Density-matrix bounds for HSF as the S–H bond stretches, (4e, 4o)

The model geometry is Cs, with these bond lengths in Å: S–F 1.64; S–H 1.36. Angle: H–S–F 96°. From there S–H is set to r = 1.2, 1.36, 1.6, 2, 2.3, 2.7 and 3.4 Å, the pieces moving rigidly. At each point H is the Coulomb Hamiltonian of 4 electrons in the 4 natural orbitals of a ¹A′ CASSCF/cc-pVDZ solution, with 11 inner orbitals (8 a′, 3 a″) kept full. This finite model is defined by its integrals in double precision, and its lower bounds say nothing about the continuum.

Orbitals at 1.36 Å (Cs labels; main atomic weights):
1 (a′): σ(S–H); S 3p 55%, H 1s 41%
2 (a′): σ(S–F); F 2p 69%, S 3p 26%
3 (a′): σ*(S–F); S 3p 51%, F 2p 22%, non-valence 12%
4 (a′): σ*(S–H); H 1s 48%, S 3p 41%

E(r) is H's lowest singlet eigenvalue, in millihartree (mEh) from −497.505 hartree. The correlation energy will mean its depth below the restricted Hartree–Fock solution of H that is reached from Φ, the closed-shell determinant of these orbitals with most weight in that state. How do the lower bounds hold up along this path, and do MP2 or coupled cluster fall below them?

Energy bounds are rounded outwards (lower ones down, upper ones up), and MP2, CCSD and CCSD(T) energies towards E. The bounds' gaps, and the percentages that follow, come from the printed numbers, and are rounded up where marked ≤.

⟨H⟩ is linear in the one- and two-electron density matrices (the moments), so its minimum under conditions that every state obeys is a lower bound, here certified in interval arithmetic. The minimizing moments are called the optimum. With annihilators a, occupations n = a†a and their total N, ⟨B†B⟩ ≥ 0 for any linear combination B of monomials aa (D), a†a† (Q) or a†a (G). For aaa (T1) or a†aa (T2), the three-electron terms cancel in ⟨B†B + BB†⟩ ≥ 0. The moments are spin-invariant, and obey the sum rules ⟨X(N − 4)⟩ = ⟨XS_z⟩ = 0 for X = 1 or a†a.

Full CI gives the trial state Ψ (¹A′), which is numerically exact, so the gaps below are the lower bounds' own slack.
r | natural occupations | weight of Φ | correlation energy | E ≤
1.2 Å | 1.99 1.97 0.03 0.01 | 0.98 | 40.5 | −27.054
1.36 Å | 1.98 1.97 0.03 0.02 | 0.97 | 44.4 | −44.101
1.6 Å | 1.97 1.95 0.05 0.03 | 0.96 | 52.5 | −27.709
2 Å | 1.96 1.84 0.16 0.04 | 0.90 | 74.0 | 20.529
2.3 Å | 1.96 1.69 0.31 0.04 | 0.83 | 97.3 | 46.952
2.7 Å | 1.96 1.47 0.53 0.04 | 0.72 | 134 | 65.378
3.4 Å | 1.97 1.18 0.82 0.03 | 0.58 | 189 | 74.318

Lower bounds, with each gap as a share of the correlation energy:
r | DQ | DQG | DQG+T1 | DQG+T1+T2
1.2 Å | −43.06 (40%) | −27.629 (1.4%) | −27.065 (0.027%) | −27.055 (≤ 0.0025%)
1.36 Å | −65.5 (48%) | −44.709 (1.4%) | −44.119 (0.041%) | −44.102 (≤ 0.0023%)
1.6 Å | −53.7 (50%) | −28.384 (1.3%) | −27.740 (0.059%) | −27.710 (≤ 0.0020%)
2 Å | −4.8 (34%) | 19.761 (1.0%) | 20.477 (0.070%) | 20.527 (≤ 0.0028%)
2.3 Å | 21.8 (26%) | 46.217 (0.76%) | 46.890 (0.064%) | 46.949 (0.0031%)
2.7 Å | 39.4 (19%) | 64.794 (0.44%) | 65.312 (0.049%) | 65.376 (≤ 0.0015%)
3.4 Å | 46.3 (15%) | 73.986 (0.18%) | 74.274 (0.023%) | 74.317 (≤ 0.00053%)
mean seconds | 0.01 | 0.02 | 0.03 | 0.08

Next is the DQG optimum, uncertified. An eigenvalue is the least value of a condition's mean square over B with coefficients of norm 1 (– if above −10⁻⁵).
r | DQG gap | largest difference from Ψ's occupations | T1 eigenvalue | T2 eigenvalue | gap closed by T1
1.2 Å | 0.575 | 0.0005 | −0.0012 | −0.0020 | 98%
1.36 Å | 0.608 | 0.0008 | −0.0015 | −0.0026 | 97%
1.6 Å | 0.675 | 0.0011 | −0.0022 | −0.0039 | 95%
2 Å | 0.768 | 0.0009 | −0.0034 | −0.0059 | 93%
2.3 Å | 0.735 | 0.0011 | −0.0036 | −0.0062 | 92%
2.7 Å | 0.584 | 0.0031 | −0.0030 | −0.0052 | 89%
3.4 Å | 0.332 | 0.0043 | −0.0019 | −0.0037 | 87%

At 1.36 Å, Ψ has the leading weights |2200⟩ 0.971, |2020⟩ 0.016, |0202⟩ 0.0093 (digits are occupations of that point's natural orbitals, in order). The DQG optimum violates T1, for example on orbitals 1 [σ(S–H)], 2 [σ(S–F)], 3 [σ*(S–F)] and 4 [σ*(S–H)]. Take B₁ = a₃↓a₃↑a₁↑, B₂ = a₄↓a₄↑a₁↑ and B₃ = a₄↑a₃↓a₂↑ (braces are anticommutators).
rounded mean of | Ψ | DQG
{B₁†, B₁} = n₁↑n₃↑n₃↓ + (1−n₁↑)(1−n₃↑)(1−n₃↓) = 1 − n₁↑ − n₃↑ − n₃↓ + n₁↑n₃↑ + n₁↑n₃↓ + n₃↑n₃↓ | 0.0254 | 0.0245
{B₂†, B₂} = n₁↑n₄↑n₄↓ + (1−n₁↑)(1−n₄↑)(1−n₄↓) | 0.0009 | 0.0012
{B₃†, B₃} = n₂↑n₃↓n₄↑ + (1−n₂↑)(1−n₃↓)(1−n₄↑) | 0.0011 | 0.0007
{B₁†, B₂} = [n₁↑ + (1−n₁↑)]a†₃↑a†₃↓a₄↓a₄↑ = a†₃↑a†₃↓a₄↓a₄↑ | 0.0017 | 0.0042
{B₁†, B₃} = −[n₃↓ + (1−n₃↓)]a†₁↑a†₃↑a₄↑a₂↑ = −a†₁↑a†₃↑a₄↑a₂↑ | −0.0015 | −0.0029
{B₂†, B₃} = −[n₄↑ + (1−n₄↑)]a†₁↑a†₄↓a₃↓a₂↑ = −a†₁↑a†₄↓a₃↓a₂↑ | 0.0008 | 0.0009
For B = B₁ − 3B₂ + 3B₃, the last column gives ⟨B†B + BB†⟩ = 0.0245 + 9×0.0012 + 9×0.0007 − 6×0.0042 − 6×0.0029 − 18×0.0009 = −0.0172, against 0.0098 in Ψ. Alone, this 3×3 block gives E ≥ −44.483, closing 37% of the gap.

At 2 Å, where the DQG gap is largest in mEh, Ψ has the leading weights |2200⟩ 0.904, |2020⟩ 0.078, |0202⟩ 0.016. The DQG optimum violates T1, for example on orbitals 1 [σ(S–F)], 2 [σ(S–H)], 3 [σ*(S–H)] and 4 [σ*(S–F)]. Take B₁ = a₃↑a₁↓a₁↑ and B₂ = a₄↑a₂↓a₁↑.
rounded mean of | Ψ | DQG
{B₁†, B₁} = n₁↑n₁↓n₃↑ + (1−n₁↑)(1−n₁↓)(1−n₃↑) = 1 − n₁↑ − n₁↓ − n₃↑ + n₁↑n₁↓ + n₁↑n₃↑ + n₁↓n₃↑ | 0.0941 | 0.0926
{B₂†, B₂} = n₁↑n₂↓n₄↑ + (1−n₁↑)(1−n₂↓)(1−n₄↑) | 0.0002 | 0.0000
{B₁†, B₂} = [n₁↑ + (1−n₁↑)]a†₁↓a†₃↑a₄↑a₂↓ = a†₁↓a†₃↑a₄↑a₂↓ | 0.0038 | 0.0098
In the last column B₂ has a mean square of about zero, which by Cauchy–Schwarz leaves no room for such a cross term. For B = B₁ − 6B₂, ⟨B†B + BB†⟩ = 0.0926 + 36×0.0000 − 12×0.0098 = −0.0250, against 0.0557 in Ψ. Alone, this 2×2 block gives E ≥ 20.085, closing 42% of the gap.

At 3.4 Å, Ψ has the leading weights |2200⟩ 0.580, |2020⟩ 0.402, |0202⟩ 0.010. The DQG optimum violates T1, for example on orbitals 1 [σ(S–F)], 2 [σ(S–H)], 3 [σ*(S–H)] and 4 [σ*(S–F)]. Take B₁ = a₃↑a₁↓a₁↑ and B₂ = a₄↑a₂↓a₁↑.
rounded mean of | Ψ | DQG
{B₁†, B₁} = n₁↑n₁↓n₃↑ + (1−n₁↑)(1−n₁↓)(1−n₃↑) = 1 − n₁↑ − n₁↓ − n₃↑ + n₁↑n₁↓ + n₁↑n₃↑ + n₁↓n₃↑ | 0.4122 | 0.4215
{B₂†, B₂} = n₁↑n₂↓n₄↑ + (1−n₁↑)(1−n₂↓)(1−n₄↑) | 0.0003 | 0.0000
{B₁†, B₂} = [n₁↑ + (1−n₁↑)]a†₁↓a†₃↑a₄↑a₂↓ = a†₁↓a†₃↑a₄↑a₂↓ | 0.0088 | 0.0134
In the last column B₂ has a mean square of about zero, which by Cauchy–Schwarz leaves no room for such a cross term. For B = B₁ − 20B₂, ⟨B†B + BB†⟩ = 0.4215 + 400×0.0000 − 40×0.0134 = −0.1145, against 0.1802 in Ψ. Alone, this 2×2 block, the better of two tried, gives E ≥ 74.026, closing 12% of the gap.

MP2, CCSD (iterated from the CISD amplitudes) and CCSD(T) are floating-point values for the same H, on the restricted Hartree–Fock solution that Φ relaxes to. A value below a lower bound is marked with the first rung that shows it. Unmarked values lie above E.
r | HOMO–LUMO gap (hartree) | MP2 | CCSD | CCSD(T)
1.2 Å | 1.16 | −13.5 | −27.029 | −27.047
1.36 Å | 1.08 | −28.8 | −44.064 | −44.090
1.6 Å | 0.79 | −8.2 | −27.655 | −27.694
2 Å | 0.51 | 52.0 | 20.586 | 20.530
2.3 Å | 0.39 | 91.5 | 46.987 | 46.925 < DQG+T1+T2
2.7 Å | 0.29 | 127.8 | 65.371 < DQG+T1+T2 | 65.303 < DQG+T1
3.4 Å | 0.20 | 148.5 | 74.266 < DQG+T1 | 74.174 < DQG+T1
CCSD(T) is below this H's exact energy at 2.3 Å, 2.7 Å and 3.4 Å, at 3.4 Å by at least 74.317 − 74.174 = 0.143 mEh (0.076% of the correlation energy). CCSD is below this H's exact energy at 2.7 Å and 3.4 Å, at 3.4 Å by at least 74.317 − 74.266 = 0.051 mEh (0.027% of the correlation energy).

One point's lower bound and another's upper bound enclose E(3.4 Å) − E(1.36 Å), which the trial energies put at 118.419.
conditions | at least | at most | width over that
DQG | 73.986 − (−44.101) = 118.087 | 74.318 − (−44.709) = 119.027 | 0.79%
DQG+T1 | 74.274 − (−44.101) = 118.375 | 74.318 − (−44.119) = 118.437 | 0.052%
DQG+T1+T2 | 74.317 − (−44.101) = 118.418 | 74.318 − (−44.102) = 118.42 | 0.0017%
DQG proves that 1.36 Å is the lowest of these points in this orbital space, whereas DQ cannot rule out 1.6 Å.